LiHe₃⁸⁺ as a zigzag: a lower bound from the local energy, built term by term

An electron moves around these fixed nuclei, with positions (x, y, z) in bohr:
  1: charge 3 at (0.471, 0.162, 0)
  2: charge 2 at (0.021, −0.246, 0)
  3: charge 2 at (−0.579, 0.054, 0)
  4: charge 2 at (−1.029, −0.354, 0)
E is the ground-state energy. In atomic units, without the constant repulsion between the nuclei, H = −∇²/2 + V, where V is the sum over the nuclei of −(charge)/(distance from the nucleus). Write Δ for ∇².
A variational calculation with many Gaussians gives E ≈ −12.11 (computed). The task is to prove a lower bound without a basis set.

Terms that are alike share a coefficient, and are written as sums:
  Σ is over all the nuclei
  Σ_A is over nucleus 1
  Σ_B is over nucleus 2
  Σ_C is over nucleus 3
  Σ_D is over nucleus 4
  Σ_K is over the pair (1, 2), 0.61 apart
  Σ_L is over the pair (3, 4), 0.61 apart
  Σ_M is over the pair (2, 3), 0.67 apart
Inside a sum, a is the electron's distance from the first nucleus and b from the second. So |∇a| = 1 and Δa = 2/a, and c = ∇a·∇b is the cosine of the angle between the directions to the two nuclei. Also r² = x² + y² + z².

The local energy of φ = exp(−S) is
  W = Hφ/φ = V + ΔS/2 − |∇S|²/2.
For any state ψ, integration by parts gives ⟨ψ|H − W|ψ⟩ = ∫|∇ψ − ψ∇φ/φ|²/2 ≥ 0, so E ≥ inf W (Barta's inequality). Here S must be finite inside the region. It may have cusps, but no kink across a surface, which would add a delta function to W. W is concave in the coefficients of S, so optimizing them is a convex problem with one constraint for each configuration, and only a few constraints are active. Adding a multiple of f to S changes W at the rate Δf/2 − ∇S·∇f. It can raise the best bound by at most its coefficient times the sum of these rates, weighted by the active constraints' Lagrange multipliers. Limits are for ε → 0⁺. Where W diverges, the constraint is that its leading coefficient is not negative, and the rates are those of that coefficient. The rates use the printed coefficients. Multipliers and optimized values are only computed. The multipliers add up to 1, apart from those where W diverges, and negligible ones are left out. “Proved” means that W ≥ the bound was verified for all configurations by interval arithmetic on boxes, with 1/r as a coordinate far away, and with each pole bounded through its coefficient. Proved bounds are rounded down, and the gaps and their percentages come from the bounds and E as printed.

Start with S = α Σ_A(a) + β Σ_B(a) + γ Σ_C(a) + δ Σ_D(a), a product of orbitals on all the nuclei. W's poles at the nuclei must not be negative, so α ≥ 3, β ≥ 2, γ ≥ 2 and δ ≥ 2. But far away all the ∇a are parallel, so |∇S|² tends to at least 81, and the best bound is only −81/2. S needs each cusp only near its own nucleus.

Each new term comes from a scan of simple ones, with additive constants sized from the variational calculation. Every candidate in turn is added, with all the coefficients roughly optimized, and one is picked by how close its bound comes to the computed E, with a penalty for a long formula. The other candidates shown are sampled afterwards, favouring those that gain, but leaving out any that beat it or nearly tie. Pairs of the candidates shown are tried too, though some may be skipped. A pair is kept only if it looks clearly better than those tried that include the term picked and have no tiny coefficient. The search also tries dropping a term that it added earlier, or changing any additive constant in it. These tries are reported only when they are adopted.

Round 1. About 370 candidates are tried for a term ηf, including these:
  f = Σ_M(a/(0.5 + b)), Δf = Σ_M(2/(a(0.5 + b)) − 2a/(b(0.5 + b)²) − 2c/(0.5 + b)² + 2a/(0.5 + b)³).
  f = ln(Σ(exp(−2.5a))), for which, with m for the sum, ∇m = Σ((−2.5 exp(−2.5a))∇a), Δm = Σ((6.25 − 5/a) exp(−2.5a)) and Δf = Δm/m − |∇m|²/m².
  f = Σ_L(ab/(0.5 + a + b)), Δf = Σ_L(2a/(b(0.5 + a + b)) + 2b/(a(0.5 + a + b)) + 2c/(0.5 + a + b) − 2a(2 + c)/(0.5 + a + b)² − 2b(2 + c)/(0.5 + a + b)² + 4ab(1 + c)/(0.5 + a + b)³).
  f = Σ_L(ab/(0.1 + a + b)), Δf = Σ_L(2a/(b(0.1 + a + b)) + 2b/(a(0.1 + a + b)) + 2c/(0.1 + a + b) − 2a(2 + c)/(0.1 + a + b)² − 2b(2 + c)/(0.1 + a + b)² + 4ab(1 + c)/(0.1 + a + b)³).
With all the coefficients optimized again:
  f | best η | bound
  Σ_M(a/(0.5 + b)) | −2.0 | −24.6
  ln(Σ(exp(−2.5a))) | −1.3 | −12.6
  Σ_L(ab/(0.5 + a + b)) | 4.2 | −28.7
  Σ_L(ab/(0.1 + a + b)) | 3.8 | −27.8
Keep ln(Σ(exp(−2.5a))), so that S = α Σ_A(a) + β Σ_B(a) + γ Σ_C(a) + δ Σ_D(a) + η ln(Σ(exp(−2.5a))).
With η = −1.28, δ = 0.2, γ = 0.04, β = 0.19 and α = 0.7, E ≥ −12.65 is proved, which leaves a gap of 0.54 to the computed E.
At the optimum, the active constraints are:
  (1) (−0.23, −0.21, 0.19), 0.32 from nucleus 2: multiplier 0.57
  (2) (0.67, 0.18, 0), 0.20 from nucleus 1: multiplier 0.26
  (3) (0.25, 0.18, 0.34), 0.41 from nucleus 1: multiplier 0.17

Round 2. About 320 candidates are tried for a term ζf, including these:
  f = ln(Σ_A(exp(−6a)) + Σ_B(exp(−6a)) + 0.03 Σ_C(exp(−6a)) + Σ_D(exp(−6a))).
  f = z²/√(0.5 + r²), Δf = −7z²/((0.5 + r²)√(0.5 + r²)) + 3r²z²/((0.5 + r²)²√(0.5 + r²)) + 2/√(0.5 + r²).
  f = ln(0.2 Σ_A(exp(−3a)) + Σ_B(exp(−3a)) + Σ_C(exp(−3a)) + Σ_D(exp(−3a))).
  f = xy/(0.05 + r²), Δf = 8r²xy/(0.05 + r²)³ − 14xy/(0.05 + r²)².
  f = Σ_K(ln(a + b)), Δf = Σ_K(2/(a(a + b)) + 2/(b(a + b)) − 2(1 + c)/(a + b)²).
  f = y/(0.5 + r²), Δf = 8r²y/(0.5 + r²)³ − 10y/(0.5 + r²)².
With all the coefficients optimized again:
  f | rates at (1), (2), (3) | weighted sum | best ζ | bound
  ln(Σ_A(exp(−6a)) + Σ_B(exp(−6a)) + 0.03 Σ_C(exp(−6a)) + Σ_D(exp(−6a))) | −5.2, −3.9, 6.0 | −3.0 | −0.019 | −12.60
  z²/√(0.5 + r²) | 0.24, 1.0, −1.5 | 0.14 | no gain (meaning under about 1% of what is left to gain)
  ln(0.2 Σ_A(exp(−3a)) + Σ_B(exp(−3a)) + Σ_C(exp(−3a)) + Σ_D(exp(−3a))) | −1.2, 3.7, 3.0 | 0.79 | 0.14 | −12.54
  xy/(0.05 + r²) | −5.9, −1.3, −2.0 | −4.0 | −0.011 | −12.60
  Σ_K(ln(a + b)) | −0.41, −3.9, −2.1 | −1.6 | −0.11 | −12.47
  y/(0.5 + r²) | 2.7, −0.28, −2.1 | 1.1 | 0.059 | −12.61
Keep Σ_K(ln(a + b)), so that S = α Σ_A(a) + β Σ_B(a) + γ Σ_C(a) + δ Σ_D(a) + η ln(Σ(exp(−2.5a))) + ζ Σ_K(ln(a + b)).
With ζ = −0.11, η = −1.27, δ = 0.3, γ = −0.009, β = 0.24 and α = 0.84, E ≥ −12.49 is proved, which leaves a gap of 0.38.
At the optimum, the active constraints are:
  (1) (−0.22, −0.2, 0.23), 0.34 from nucleus 2: multiplier 0.45
  (2) (0.77, 0.19, 0), 0.30 from nucleus 1: multiplier 0.26
  (3) (0.31, 0, 0), 0.23 from nucleus 1: multiplier 0.15
  (4) (−0.79, 0.13, 0), 0.22 from nucleus 3: multiplier 0.11
  (5) (0.28, 0.19, 0.43), 0.47 from nucleus 1: multiplier 0.03

Round 3. About 320 candidates are tried for a term κf, including these:
  f = 1/Σ(1/(0.2 + a)), for which, with m for the sum, ∇m = Σ((−1/(0.2 + a)²)∇a), Δm = Σ(2/(0.2 + a)³ − 2/(a(0.2 + a)²)) and Δf = 2|∇m|²/m³ − Δm/m².
  f = y²/(0.05 + r²), Δf = 2/(0.05 + r²) − 14y²/(0.05 + r²)² + 8r²y²/(0.05 + r²)³.
  f = Σ_L(ab/(1 + a + b)), Δf = Σ_L(2a/(b(1 + a + b)) + 2b/(a(1 + a + b)) + 2c/(1 + a + b) − 2a(2 + c)/(1 + a + b)² − 2b(2 + c)/(1 + a + b)² + 4ab(1 + c)/(1 + a + b)³).
  f = Σ_L(ab/(0.1 + a + b)).
  f = xy/(0.2 + r²)², Δf = 24r²xy/(0.2 + r²)⁴ − 28xy/(0.2 + r²)³.
  f = Σ_M((a − b)²/(a + b)²), Δf = Σ_M(4(a − b)/(a(a + b)²) − 4(a − b)/(b(a + b)²) + 4(1 − c)/(a + b)² − 4(a − b)²/(a(a + b)³) − 4(a − b)²/(b(a + b)³) + 12(1 + c)(a − b)²/(a + b)⁴).
  f = Σ_K(1/(a² + b²)), Δf = Σ_K(−12/(a² + b²)² + 8a²/(a² + b²)³ + 8b²/(a² + b²)³ + 16abc/(a² + b²)³).
With all the coefficients optimized again:
  f | rates at (1), (2), (3), (4), (5) | weighted sum | best κ | bound
  1/Σ(1/(0.2 + a)) | −0.017, −0.64, 0.42, −0.015, −0.41 | −0.13 | −0.39 | −12.43
  y²/(0.05 + r²) | 1.1, 1.3, 6.8, 0.80, 1.6 | 2.0 | 0.0046 | −12.47
  Σ_L(ab/(1 + a + b)) | 0.57, −1.7, 0.51, 0.24, −0.37 | −0.094 | −1.0 | −12.41
  Σ_L(ab/(0.1 + a + b)) | 0.59, −1.9, 0.53, 0.051, −0.44 | −0.16 | −0.30 | −12.44
  xy/(0.2 + r²)² | −9.2, 0.20, 2.8, 1.8, −1.5 | −3.5 | −0.0050 | −12.46
  Σ_M((a − b)²/(a + b)²) | 3.8, 0.30, −1.0, 0.25, 0.57 | 1.7 | 0.025 | −12.45
  Σ_K(1/(a² + b²)) | 6.4, 14, −150, 2.4, 14 | −15 | −0.0045 | −12.45
Keep Σ_L(ab/(1 + a + b)), so that S = α Σ_A(a) + β Σ_B(a) + γ Σ_C(a) + δ Σ_D(a) + η ln(Σ(exp(−2.5a))) + ζ Σ_K(ln(a + b)) + κ Σ_L(ab/(1 + a + b)).
With κ = −1, ζ = −0.11, η = −1.22, δ = 0.44, γ = 0.32, β = 0.27 and α = 0.9, E ≥ −12.43 is proved, which leaves a gap of 0.32.
At the optimum, the active constraints are:
  (1) (−0.176, −0.277, 0.313), 0.37 from nucleus 2: multiplier 0.45
  (2) (0.72, 0.21, 0), 0.25 from nucleus 1: multiplier 0.2
  (3) (0.33, 0.01, 0), 0.21 from nucleus 1: multiplier 0.14
  (4) (−0.17, −0.06, 0), 0.27 from nucleus 2: multiplier 0.11
  (5) (−0.88, 0.27, 0), 0.37 from nucleus 3: multiplier 0.1
  (6) (ε − 0.579, 0.054, 0), on nucleus 3: εW → γ − 1.69η + 0.378κ − 2 (to three digits), multiplier 0.2

Round 4. About 320 candidates are tried for a term νf, including these:
  f = ln(Σ_A(exp(−4a)) + Σ_B(exp(−4a)) + 2 Σ_C(exp(−4a)) + Σ_D(exp(−4a))).
  f = x/(0.5 + r²), Δf = 8r²x/(0.5 + r²)³ − 10x/(0.5 + r²)².
  f = (x³ − 3xy²)/(0.2 + r²)², Δf = −36x³/(0.2 + r²)³ + 108xy²/(0.2 + r²)³ + 24r²x³/(0.2 + r²)⁴ − 72r²xy²/(0.2 + r²)⁴.
  f = z²/√(0.5 + r²).
  f = Σ_M((a − b)³), Δf = Σ_M(−6a²/b + 30a + 6b²/a − 30b − 12ac + 12bc).
With all the coefficients optimized again:
  f | rates at (1), (2), (3), (4), (5), (6) | weighted sum | best ν | bound
  ln(Σ_A(exp(−4a)) + Σ_B(exp(−4a)) + 2 Σ_C(exp(−4a)) + Σ_D(exp(−4a))) | 3.5, 2.5, −7.0, −3.5, 4.8, −3.7 | 0.45 | 0.094 | −12.39
  x/(0.5 + r²) | 1.4, −1.6, −3.7, 4.3, 0.25, 0 | 0.29 | no gain
  (x³ − 3xy²)/(0.2 + r²)² | −6.3, −6.1, −17, 5.7, 0.18, 0 | −5.8 | −0.0085 | −12.39
  z²/√(0.5 + r²) | −0.97, 0.97, 1.3, 1.4, 0.86, 0 | 0.18 | no gain
  Σ_M((a − b)³) | −1.2, 0.12, 0.77, −1.8, −2.2, −1.4 | −1.1 | −0.073 | −12.37
Keep Σ_M((a − b)³), so that S = α Σ_A(a) + β Σ_B(a) + γ Σ_C(a) + δ Σ_D(a) + η ln(Σ(exp(−2.5a))) + ζ Σ_K(ln(a + b)) + κ Σ_L(ab/(1 + a + b)) + ν Σ_M((a − b)³).
With ν = −0.07, κ = −0.8, ζ = −0.114, η = −1.2, δ = 0.4, γ = 0.22, β = 0.32 and α = 0.94, E ≥ −12.38 is proved, which leaves a gap of 0.27.
At the optimum, the active constraints are:
  (1) (−0.26, −0.15, 0.16), 0.34 from nucleus 2: multiplier 0.39
  (2) (0.65, 0.01, 0), 0.23 from nucleus 1: multiplier 0.21
  (3) (0.23, 0.52, 0), 0.43 from nucleus 1: multiplier 0.13
  (4) (0.4, −0.01, 0), 0.19 from nucleus 1: multiplier 0.13
  (5) (−1.39, −0.41, 0), 0.37 from nucleus 4: multiplier 0.11
  (6) (−0.85, 0.23, 0), 0.32 from nucleus 3: multiplier 0.03

Round 5. About 310 candidates are tried for a term τf, including these:
  f = z²/√(0.5 + r²).
  f = Σ_L(a/(0.5 + b)), Δf = Σ_L(2/(a(0.5 + b)) − 2a/(b(0.5 + b)²) − 2c/(0.5 + b)² + 2a/(0.5 + b)³).
  f = ln(0.5 Σ_A(exp(−4a)) + Σ_B(exp(−4a)) + Σ_C(exp(−4a)) + Σ_D(exp(−4a))).
  f = Σ_K(ab/(0.1 + a + b)), Δf = Σ_K(2a/(b(0.1 + a + b)) + 2b/(a(0.1 + a + b)) + 2c/(0.1 + a + b) − 2a(2 + c)/(0.1 + a + b)² − 2b(2 + c)/(0.1 + a + b)² + 4ab(1 + c)/(0.1 + a + b)³).
  f = x²/(0.5 + r²)², Δf = 2/(0.5 + r²)² − 28x²/(0.5 + r²)³ + 24r²x²/(0.5 + r²)⁴.
  f = y²/√(0.5 + r²), Δf = −7y²/((0.5 + r²)√(0.5 + r²)) + 3r²y²/((0.5 + r²)²√(0.5 + r²)) + 2/√(0.5 + r²).
  f = Σ_L(ab/(a + b)), Δf = Σ_L(2a/(b(a + b)) + 2b/(a(a + b)) + 2c/(a + b) − 2a(2 + c)/(a + b)² − 2b(2 + c)/(a + b)² + 4ab(1 + c)/(a + b)³).
With all the coefficients optimized again:
  f | rates at (1), (2), (3), (4), (5), (6) | weighted sum | best τ | bound
  z²/√(0.5 + r²) | 0.54, 1.0, 1.1, 1.2, 0.62, 0.89 | 0.81 | 0.037 | −12.357
  Σ_L(a/(0.5 + b)) | 1.13, −0.688, −0.0390, −0.0622, −1.40, −0.403 | 0.12 | 0.14 | −12.363
  ln(0.5 Σ_A(exp(−4a)) + Σ_B(exp(−4a)) + Σ_C(exp(−4a)) + Σ_D(exp(−4a))) | −0.92, 1.3, 6.8, −6.2, 7.4, 3.7 | 0.92 | 0.091 | −12.295
  Σ_K(ab/(0.1 + a + b)) | 0.58, −0.17, −0.76, 0.82, −1.9, −1.2 | −0.047 | no gain
  x²/(0.5 + r²)² | −1.4, −3.9, 1.6, −4.3, 0.72, −0.59 | −1.7 | −0.034 | −12.335
  y²/√(0.5 + r²) | 1.0, 1.1, −3.3, 1.2, 0.25, −0.071 | 0.37 | no gain
  Σ_L(ab/(a + b)) | 1.05, −1.38, −0.250, 0.220, −1.28, −0.614 | −0.043 | −0.12 | −12.367
Keep ln(0.5 Σ_A(exp(−4a)) + Σ_B(exp(−4a)) + Σ_C(exp(−4a)) + Σ_D(exp(−4a))), so that S = α Σ_A(a) + β Σ_B(a) + γ Σ_C(a) + δ Σ_D(a) + η ln(Σ(exp(−2.5a))) + ζ Σ_K(ln(a + b)) + κ Σ_L(ab/(1 + a + b)) + ν Σ_M((a − b)³) + τ ln(0.5 Σ_A(exp(−4a)) + Σ_B(exp(−4a)) + Σ_C(exp(−4a)) + Σ_D(exp(−4a))).
With τ = 0.09, ν = −0.09, κ = −0.8, ζ = −0.117, η = −1.37, δ = 0.38, γ = 0.19, β = 0.318 and α = 0.89, E ≥ −12.305 is proved, which leaves a gap of 0.20.

So far, S = 0.89 Σ_A(a) + 0.318 Σ_B(a) + 0.19 Σ_C(a) + 0.38 Σ_D(a) − 1.37 ln(Σ(exp(−2.5a))) − 0.117 Σ_K(ln(a + b)) − 0.8 Σ_L(ab/(1 + a + b)) − 0.09 Σ_M((a − b)³) + 0.09 ln(0.5 Σ_A(exp(−4a)) + Σ_B(exp(−4a)) + Σ_C(exp(−4a)) + Σ_D(exp(−4a)))
gives E ≥ −12.305. The gap is 1.6% of the binding energy, −E.

The search went further. Those steps are left out, as each gained little or was not proved, but they did lead to a better bound. The best one proved is E ≥ −12.281, which leaves a gap of 0.17, and comes from
  S = 0.87 Σ_A(a) + 0.28 Σ_B(a) + 0.195 Σ_C(a) + 0.42 Σ_D(a) − 1.54 ln(Σ(exp(−2.5a))) − 0.114 Σ_K(ln(a + b)) − 0.9 Σ_L(ab/(1 + a + b)) − 0.08 Σ_M((a − b)³) + 0.11 ln(0.5 Σ_A(exp(−4a)) + Σ_B(exp(−4a)) + Σ_C(exp(−4a)) + Σ_D(exp(−4a))) + 0.1 ln(Σ_A(exp(−3a)) + Σ_B(exp(−3a)) + Σ_C(exp(−3a)) + 5 Σ_D(exp(−3a))).